Free energy of the lattice gas on the dice lattice with two types of bond

The infinite dice lattice has sites A, B and C in each cell (x,y). With a bare letter meaning cell 0, the bonds of type 1 are the translates of A–B, A–B(−1,0), A–B(0,−1), B–C and B–C(−1,0); those of type 2 are the translates of B–C(0,−1). Each site holds n = 0 or 1 particles. The Boltzmann weight has a factor 3^(nᵢnⱼ) for each bond of type 1, (2/3)^(nᵢnⱼ) for each bond of type 2 and (1/5)^nᵢ for each site. Z sums these weights on a box of N sites with free boundaries. Bound p = lim (ln Z)/N, which is −βf per site.

Bounds are rounded outwards (lower ones down, upper ones up). Gaps and percentages come from the printed numbers.

Give the states 0, 1 independent probabilities (2/9, 7/9) on A; (1/7, 6/7) on B; (9/17, 8/17) on C. By Gibbs–Bogoliubov, p is at least any state's entropy plus its mean log weight, here 0.5437 + 0.9356 ln 3 + (16/119) ln(2/3) + 0.7018 ln(1/5), so p ≥ 0.3875.

Order the sites by y, then x, then letter, and write the weight as a product of one factor W per site, which depends on that site and on a few earlier ones, its shield. Summing over the last site turns its W into a number R(shield), and so on backwards, so each site multiplies Z by between min R and max R. Moving a positive factor from some sites in one W to their translates in another leaves p unchanged, and can make R more even. Each site is numbered 0, and its shield 1, 2, … is the first k of its list, but always includes those before the semicolon, with which it interacts.
A: B(−1,0), B(0,−1); C(−1,0), C(0,−1), B(1,−1), C(1,−1), B(2,−1), C(2,−1), C(−2,0), B(3,−1)
B: A, C(−1,0), C(0,−1); B(1,−1), C(1,−1), B(2,−1), B(−1,0), C(2,−1), C(−2,0), B(3,−1)
C: B; C(1,−1), B(2,−1), B(1,−1), C(2,−1), C(−1,0), B(3,−1), B(−1,0), C(3,−1), B(4,−1)

With nothing moved, only the sites that interact with site 0 matter.
A: W = 3^(n₀n₁ + n₀n₂) · (1/5)^n₀, so R(00) = 1 + 1/5 = 6/5, R(01) = R(10) = 1 + 3/5 = 8/5, R(11) = 1 + 9/5 = 14/5.
B: W = 3^(n₀n₁ + n₀n₂) · (2/3)^(n₀n₃) · (1/5)^n₀, so R(000) = 1 + 1/5 = 6/5, R(001) = 1 + 2/15 = 17/15, R(010) = R(100) = 1 + 3/5 = 8/5, R(011) = R(101) = 1 + 2/5 = 7/5, R(110) = 1 + 9/5 = 14/5, R(111) = 1 + 6/5 = 11/5.
C: W = 3^(n₀n₁) · (1/5)^n₀, so R(0) = 1 + 1/5 = 6/5, R(1) = 1 + 3/5 = 8/5.
Hence 6/5 × 17/15 × 6/5 ≤ e^(3p) ≤ 14/5 × 14/5 × 8/5, and 0.163 ≤ p ≤ 0.844.

At k = 1, move factors from 1 of A to 0 of B; 2 of A to 0 of B; 1 of B to 0 of A; 2 of B to 0 of C; 3 of B to 0 of C and 1 of C to 0 of B.
A: W = 3^(n₀n₁ + n₀n₂) · (1/5)^n₀ · (6/11)^(n₁ + n₂) · (17/8)^n₀, so R(00) = 1 + 0.425 = 1.425, R(01) = R(10) = 0.5455 + 0.6955 = 1.241, R(11) = 0.298 + 1.138 = 1.436.
B: W = 3^(n₀n₁ + n₀n₂) · (2/3)^(n₀n₃) · (1/5)^n₀ · (11/6)^(2n₀) · (8/17)^(n₁ + n₂) · (4/3)^n₃ · (28/19)^n₀, so R(000) = 1 + 0.991 = 1.991, R(001) = 1.333 + 0.881 = 2.214, R(010) = R(100) = 0.4706 + 1.3986 ≈ 1.869, R(011) = R(101) = 0.6275 + 1.2432 ≈ 1.871, R(110) = 0.2215 + 1.9744 ≈ 2.196, R(111) = 0.295 + 1.755 = 2.050.
C: W = 3^(n₀n₁) · (1/5)^n₀ · (17/8)^n₀ · (3/4)^n₀ · (19/28)^n₁, so R(0) = 1 + 0.319 = 1.319, R(1) = 0.67857 + 0.64888 ≈ 1.327.
Hence, rounding outwards, 1.240 × 1.869 × 1.318 ≤ e^(3p) ≤ 1.436 × 2.214 × 1.328, and 0.372 ≤ p ≤ 0.481.

Next, arbitrary moved factors are optimized for each side separately, the lower one by a local search. The upper bound is then the Markov entropy decomposition, which replaces the entropy per site by that of a site given its shield. Gaps are relative to Δ = p − 0.3124, the gain over uniformly random states, which is 0.112 at the midpoint of the best bounds.
k | shield states | p ≥ | p ≤ | gap/Δ | time
1 | 14 | 0.405 | 0.467 | 55% | 0.2 s
2 | 16 | 0.405 | 0.460 | 49% | 0.1 s
3 | 24 | 0.413 | 0.452 | 35% | 0.2 s
4 | 48 | 0.4209 | 0.4289 | 7.1% | 0.2 s
6 | 192 | 0.4234 | 0.4255 | 1.9% | 0.4 s
8 | 768 | 0.42403 | 0.42449 | 0.41% | 1 s
10 | 3,072 | 0.42417 | 0.42436 | 0.17% | 26 s

Adding C(0,−1) for A, B(1,−1) for B and B(1,−1) for C at k = 4 divides the gap by 4.9, while adding C(1,−1) for C at k = 2 removes 11% of it. The Bethe approximation, 0.42401, lies 0.14% of Δ below the best lower bound. At k = 6, the upper bound is 0.844 with nothing moved, 0.4666 with one-site factors, 0.4269 with pairs and 0.4255 with triples, as with all factors.

The local distribution that attains the k = 10 upper bound has, uncertified, ⟨nᵢnⱼ⟩ = 0.484 on type 1, ⟨nᵢnⱼ⟩ = 0.316 on type 2 and ⟨nᵢ⟩ = 0.622, against 0.561, 0.403 and 0.702 in the product state. With the weight (1/5)^(nᵢ) changed to w^(nᵢ), w = 4/21 gives p ≤ 0.39468 and w = 21/100 gives p ≤ 0.45531. As p is convex in ln w, with slope ⟨nᵢ⟩, chords to p ≥ 0.42417 prove 0.604 ≤ ⟨nᵢ⟩ ≤ 0.639, averaged over sites.